Density-matrix conditions for a 10-site piece of the triangular lattice in the Hubbard model

The sites, with one orbital each, lie on a triangular grid:

 1   2       3
   4   5   6   7
         8   9
              10

The 15 nearest-neighbour bonds are 1–2, 4–5–6–7, 8–9–10, 1–4, 2–4, 2–5, 3–6, 3–7, 5–8, 6–8, 6–9 and 7–9. The Hamiltonian is H = −t Σ hᵢⱼ + U Σ nᵢ↑nᵢ↓, where hᵢⱼ = Σσ (c†ᵢσ cⱼσ + h.c.) hops along a bond. Here t = −1 and U = 3, so energies are in units of |t|.

We bound E₀, the lowest energy of this finite lattice model with eight electrons and any spin, by minimizing ⟨H⟩ under conditions that every two-electron density matrix obeys. The dual solutions are verified in interval arithmetic.

Bounds are rounded outwards (lower ones down, upper ones up). Gaps, gains and their percentages come from the printed numbers.

The one-electron levels are −2.165, −1.663, −1.406, −1, −0.778, −0.403, 0.682, 0.892, 2.431 and 3.411, so eight free electrons close a shell below a gap of 0.222. The best determinant found, which breaks spin symmetry with |n↑ − n↓| up to 0.68, gives E₀ ≤ −8.107 and a Lanczos vector of spin 1 over 44,100 determinants gives E₀ ≤ −8.880, a correlation energy of 0.773.

Averaged over spin rotations and the symmetry (2↔4), the one- and two-electron density matrices have 1883 distinct entries, which fix ⟨H⟩ and are tied by ⟨Σnᵢ⟩ = 8 and ⟨c†c(Σnᵢ − 8)⟩ = 0. Condition D asks for ⟨A†A⟩ ≥ 0 for every combination A of products cc, which gives blocks of 55 singlet and 45 triplet pairs. Alone, it lets all 28 electron pairs take the ground state of two electrons with the one-body terms divided by 7. That energy is at least −0.5594 for a singlet and −0.5469 for a triplet, so E₀ ≥ 28×(−0.5594) = −15.6632. This puts 6.45 electrons in one orbital.

Q does the same for c†c†, and G for c†c less a constant, with 100 charge and 100 spin operators. T1 and T2 ask for ⟨A†A + AA†⟩ ≥ 0 with A made of ccc or of c†cc, in which three-electron terms cancel. Here their terms lie on at most two sites or on one of the 24 connected triples. Symmetry splits the blocks further.

conditions | largest block | seconds | E₀ ≥ | gap/correlation energy
DQ | 46 | 5.5 | −10.375 | 193%
DG | 82 | 4.3 | −9.394 | 66%
DQG | 82 | 4.9 | −9.315 | 56%
DQG + T1 | 113 | 7.1 | −9.248 | 48%
DQG + T2 terms within a bond | 84 | 6.1 | −9.313 | 56%
DQG + T2 terms on any two sites | 228 | 7.7 | −9.277 | 51%
DQG + T1 + T2 | 348 | 21 | −9.128 | 32%

The optima found violate the missing conditions by these lowest eigenvalues, for A with a unit vector of coefficients over distinct products of spin orbitals.

optimum | Q (singlet, triplet) | G (charge, spin) | T1 (spin ½, 3/2) | T2 (spin ½, 3/2)
D | −2.9, −2.9 | −8.1, −19 | −2.5, −2.2 | −13, −13
DQ | imposed | −0.31, −0.29 | −0.074, −0.031 | −0.31, −0.29
DG | −0.088, −0.0051 | imposed | −0.076, ≥ 0 | −0.066, −0.019
DQG | imposed | imposed | −0.026, ≥ 0 | −0.037, −0.020
DQG + T1 | imposed | imposed | imposed | −0.024, −0.018

A most violated T2 operator at the DQG optimum has 7%, 71% and 22% of its weight on one, two and three sites. Of the 0.187 that T1 and T2 gain together, T1 alone brings 36% and T2 within bonds 1%. Taking one block out of DQG lowers its unrounded bound by 0.424 for D's singlets, 0.253 for G's spin block, 0.078 for Q's singlets, 0.043 for D's triplets and 0.033 for G's charge block, and by under 0.001 for Q's triplets. Some of the uncertified optimal moments compare with the symmetry-averaged trial state's as follows.

moment | DQ | DQG | all five | trial state
⟨n₁⟩ | 0.694 | 0.695 | 0.694 | 0.641
⟨n₂⟩ | 0.816 | 0.811 | 0.797 | 0.790
⟨n₃⟩ | 0.829 | 0.800 | 0.796 | 0.802
⟨n₅⟩ | 0.775 | 0.778 | 0.784 | 0.757
⟨n₆⟩ | 0.958 | 0.976 | 0.984 | 1.023
⟨n₁↑n₁↓⟩ | 0.007 | 0.019 | 0.026 | 0.028
⟨n₂↑n₂↓⟩ | 0.014 | 0.033 | 0.040 | 0.045
⟨n₃↑n₃↓⟩ | 0.016 | 0.032 | 0.041 | 0.053
⟨n₅↑n₅↓⟩ | 0.023 | 0.058 | 0.072 | 0.072
⟨n₆↑n₆↓⟩ | 0.073 | 0.146 | 0.158 | 0.200
⟨h₁₂⟩ | −0.817 | −0.770 | −0.770 | −0.780
⟨h₂₄⟩ | −0.387 | −0.444 | −0.423 | −0.420
⟨h₂₅⟩ | −0.808 | −0.755 | −0.767 | −0.782
⟨h₃₆⟩ | −1.036 | −0.980 | −0.994 | −1.060
⟨h₃₇⟩ | −0.702 | −0.639 | −0.627 | −0.608
⟨S₁·S₂⟩ | −0.190 | −0.104 | −0.089 | −0.064
⟨S₂·S₄⟩ | 0.109 | 0.083 | 0.105 | 0.108
⟨S₂·S₅⟩ | −0.209 | −0.120 | −0.122 | −0.113
⟨S₃·S₆⟩ | −0.407 | −0.190 | −0.192 | −0.191
natural occupation 3 | 1.780 | 1.694 | 1.696 | 1.805
natural occupation 4 | 1.010 | 1.032 | 1.008 | 1.000
natural occupation 5 | 1.000 | 0.915 | 0.943 | 0.994
natural occupation 6 | 0.111 | 0.313 | 0.346 | 0.200

As the electron number N varies, the first three rungs give these lower bounds.

N | best determinant | trial spin | E₀ ≤ | DQ | DG | DQG | last gap/correlation energy
4 | −6.432 | 0 | −6.736 | −7.040 | −6.823 | −6.801 | 21%
5 | −7.375 | 1/2 | −7.824 | −8.311 | −7.920 | −7.906 | 18%
6 | −8.138 | 0 | −8.531 | −9.259 | −8.730 | −8.696 | 42%
7 | −8.224 | 1/2 | −8.858 | −9.981 | −9.241 | −9.171 | 49%
8 | −8.107 | 1 | −8.880 | −10.375 | −9.394 | −9.315 | 56%
9 | −7.715 | 1/2 | −8.473 | −10.370 | −9.164 | −9.053 | 77%
10 | −6.783 | 0 | −7.712 | −9.906 | −8.482 | −8.334 | 67%